A Delsarte–Yudin test of a cyclic code of length 17 and dimension 8 over GF(2) as a ground state of 1/r on S¹⁶

N = 256 classical particles lie on the unit sphere in ℝ¹⁷, and r is the chord between two. The energy E sums 1/r over all 32640 pairs, and E₀ is its minimum. The candidate is the sequences of length 17 over GF(2) that obey the linear recurrence with characteristic polynomial z⁸ + z⁵ + z⁴ + z³ + 1, with each symbol replaced by ±1 and the whole vector normalized.

Bounds are rounded outwards (lower ones down, upper ones up). Unlike other decimals, differences from a bound (also as percentages) use its printed value, and shares of the slack are rounded so that they add up.

Words that differ in w places have the inner product 1 − (2/17)w. The code is linear, and listing it gives each word's partners as 68 at w = 6, 85 at w = 8, 68 at w = 10, 34 at w = 12.

With t = x·y = 1 − r²/2, a pair has f(t) = 1/(2 − 2t)^(1/2). The zonal polynomials of S¹⁶ are P₁ = t, P₂ = (17t² − 1)/16, P₃ = (19t³ − 3t)/16, P₄ = (133t⁴ − 38t² + 1)/96, P₅ = (161t⁵ − 70t³ + 5t)/96, … Decimals are calculated from unrounded values, and then rounded.
t | partners n | f | P₂ | P₃ | P₄ | P₅
−7/17 | 34 | 0.595119 | 2/17 | −28/4913 | −1409/83521 | 13643/1419857
−3/17 | 68 | 0.6519202 | −1/34 | 261/9826 | −142/250563 | −7768/1419857
1/17 | 85 | 0.728869 | −1/17 | −53/4913 | 757/83521 | 4141/1419857
5/17 | 68 | 0.8416254 | 1/34 | −245/9826 | −1124/83521 | 650/1419857
So E/N = ½ Σ n f = 91.87451. The candidate's structure factors S_k = 1 + Σ n P_k are S₁ = 0, S₂ = 0, S₃ = 0, S₄ = 3584/14739, S₅ = 103040/83521, so it's a 3-design. Any configuration's S_k are sums of squares, and for h = Σ c_k P_k,
2E/N = 256c₀ − h(1) + Σ n (f − h) + Σ_(k≥1) c_k S_k.
A bound needs h ≤ f and c₁, c₂, … ≥ 0.

Interpolating f at its own −7/17, −7/17, −3/17, −3/17, 1/17, 1/17, 5/17, 5/17 gives Newton coefficients 0.595119, 0.2107713, 0.1301936, 0.09080356, 0.0815772, 0.07630314, 0.09508146, 0.1214361, and h = 0.7249029 + 0.3966214 P₁ + 0.3176528 P₂ + 0.2711547 P₃ + 0.2198887 P₄ + 0.1651024 P₅ + 0.08965297 P₆ + 0.04505456 P₇. It proves E₀/N ≥ 91.6725, and misses the candidate by (c₄S₄ + c₅S₅ + c₆S₆ + c₇S₇)/2 ≈ 0.202.

In an ideal 4-design, the 255 partners would have Σt = −1, Σt² = 239/17, Σt³ = −1, Σt⁴ = 445/323. Radau quadrature puts them at −1 and the roots of 2109t² + 50t − 111, that is at −1, −0.2416, 0.2179, with weights 0.66, 121.34, 133. Let h touch f nearby. The divided differences of f at −1, −1/4, −1/4, 1/5, 1/5 are
order 0: 0.5, 0.6324555, 0.6324555, 0.7905694, 0.7905694
order 1: 0.1766074, 0.2529822, 0.3513642, 0.4941059
order 2: 0.1018331, 0.2186266, 0.3172038
order 3: 0.09732791, 0.2190604
order 4: 0.1014437
Newton's products expand as
t + 1 = 1 + P₁
(t + 1)(t + 1/4) = 21/68 + (5/4) P₁ + (16/17) P₂
(t + 1)(t + 1/4)² = 41/272 + (219/304) P₁ + (24/17) P₂ + (16/19) P₃
(t + 1)(t + 1/4)²(t − 1/5) = 79/6460 + (59/380) P₁ + (307/595) P₂ + (104/95) P₃ + (96/133) P₄
So h = 0.7239672 + 0.3897638 P₁ + 0.2855886 P₂ + 0.1930145 P₃ + 0.07322254 P₄. The slack f − h = (t + 1)(t + 1/4)²(t − 1/5)² f⁽⁵⁾(ξ)/120 is nonnegative, like every derivative of f. Hence E₀/N ≥ (256c₀ − h(1))/2 ≈ (256 × 0.7239672 − 1.665557)/2, and
91.8350 ≤ E₀/N ≤ 91.8746.

These bounds differ by 0.0396, which is 7.0% of the 0.563 saved over random positions. Of the slack, 16.3% comes from t = −7/17, 4.2% from t = −3/17, 20.7% from t = 1/17, 36.2% from t = 5/17 and 22.6% from S₄.

Lower degrees give 89.9 (degree 1, contacts at −0.004), 91.05 (degree 2, contacts at −1, 0.051) and 91.807 (degree 3, contacts at −0.27, 0.203).